Quantum free energy of a tilted quartic well at T = 1/2

With ħ and Boltzmann's constant 1, H = p²/2 + V on the whole line, and V = (1/2)x⁴ + (1/2)x² + (1/2)x. Bound F = −T ln Z, where Z = tr e^(−H/T).

Bounds are rounded outwards (lower ones down, upper ones up), and the gaps between them come from the printed numbers, unless stated otherwise.

Take a Gaussian state centred at −1/5 with variances 3/10 in x and 12/13 in p. By Wick, ⟨x⁴⟩ ≈ 0.3436 and ⟨x²⟩ ≈ 0.3400, so ⟨H⟩ ≈ 0.4615 + 0.1718 + 0.1700 − 0.1000 ≈ 0.7033. The variances' product is (n + ½)² = 18/65, and that Bose occupation n gives the entropy S = (n + 1)ln(n + 1) − n ln n ≈ 0.1221. Any state has ⟨H⟩ − TS ≥ F (Gibbs–Bogoliubov), so F ≤ 0.6423.

Oscillator states |n⟩ of frequency 9/5 about −1/5 have ⟨H⟩ ≈ 0.231481n² + 1.47593n + 0.658763, whose lowest values are 0.659, 2.366, 4.537, 7.170, 10.266. By Peierls's inequality their Boltzmann factors sum to at most Z, so all those with n ≤ 39 together give F ≤ 0.6424.

From below, V = x² + (1/2)x − 1/8 + P with P = (1/2)(x² − 1/2)² ≥ 0. Dropping P lowers every level, and leaves a harmonic well with floor −3/16 at −1/4 and ω² = 2. The floor plus T ln(2 sinh(ω/2T)), about −0.1875 + 0.6766, gives F ≥ 0.4891.

Golden–Thompson, tr e^(A+B) ≤ tr e^A e^B, puts F above its classical value: Z ≤ √(T/2π) ∫e^(−V/T). The first factor is 0.282095, and interval arithmetic puts the integral at most 1.5364, so F ≥ 0.4180. Keeping ω²(x + 1/5)²/2 with the kinetic energy, for ω = 8/5, Mehler's kernel gives Z ≤ √(ω/(2π sinh(ω/T))) ∫exp((κ(x + 1/5)² − V)/T) with κ = ω²/2 − Tω tanh(ω/2T) ≈ 0.5427. The first factor is 0.1442, and with κ unrounded the integral is at most 2.0611, so F ≥ 0.6066.

Jensen's inequality for paths about their centroid (Feynman–Hibbs) smears V with variance 1/(12T) = 1/6 into (1/2)x⁴ + x² + (1/2)x + 1/8. The same formula then bounds Z from below, with an integral of at least 0.95002, so F ≤ 0.6584. Binding paths to their centroid with frequency ω = 5/3 (Feynman–Kleinert) cuts the variance to v = (T/ω²)(u coth u − 1) ≈ 0.1422, where u = ω/2T, and adds T ln(sinh u/u) − ω²v/2 ≈ 0.0157. The potential is then about 0.5x⁴ + 0.9266x² + 0.5x + 0.1171. Unrounded, it gives an integral of at least 0.9939, so F ≤ 0.6359.

Another split, picked for its gap in a larger basis, is V = (5/2)x² + (1/2)x − 2 + P with P = (1/2)(x² − 2)². Now keep P, and let Π project on the harmonic well's lowest states. The levels of ΠHΠ bound F from above. Replacing P by the smaller PΠ(ΠPΠ)⁻¹ΠP (Bazley–Fox) bounds it from below, and changes only finitely many harmonic levels, so the rest sum exactly. Gaps are relative to the estimated mean energy above V's minimum, Δ ≈ 0.817.
states | F ≥ | F ≤ | gap/Δ | time
2 | 0.620 | 0.681 | 7.5% | <0.01 s
4 | 0.6312 | 0.6332 | 0.24% | <0.01 s
6 | 0.63150 | 0.63170 | 0.024% | <0.01 s
8 | 0.631516 | 0.631542 | 0.0032% | <0.01 s
12 | 0.6315194 | 0.6315198 | 4.9×10⁻⁵% | <0.01 s
With 8 states the first levels lie in [0.6496, 0.6497], [2.3091, 2.3094], [4.3159, 4.3165], [6.568, 6.573], [9.01, 9.09]. With the first split, 12 states would leave an unrounded gap of 0.00086% of Δ.

These are the bounds on F over a range of temperatures, with each simple method's parameters chosen anew.
T | harmonic: F ≥ | classical: F ≥ | Mehler: F ≥ | 12 states | Gaussian: F ≤ | Peierls: F ≤ | Hibbs: F ≤ | Kleinert: F ≤
2 | −0.750 | −0.466 | −0.394 | [−0.375, −0.374] | −0.315 | −0.333 | −0.372 | −0.373
1 | 0.241 | 0.314 | 0.429 | [0.451, 0.452] | 0.475 | 0.470 | 0.458 | 0.454
1/2 | 0.489 | 0.418 | 0.606 | [0.631, 0.632] | 0.643 | 0.643 | 0.659 | 0.636
1/4 | 0.520 | 0.319 | 0.610 | [0.649, 0.650] | 0.659 | 0.658 | 0.790 | 0.656
1/8 | 0.521 | 0.191 | 0.594 | [0.649, 0.650] | 0.659 | 0.658 | 1.338 | 0.658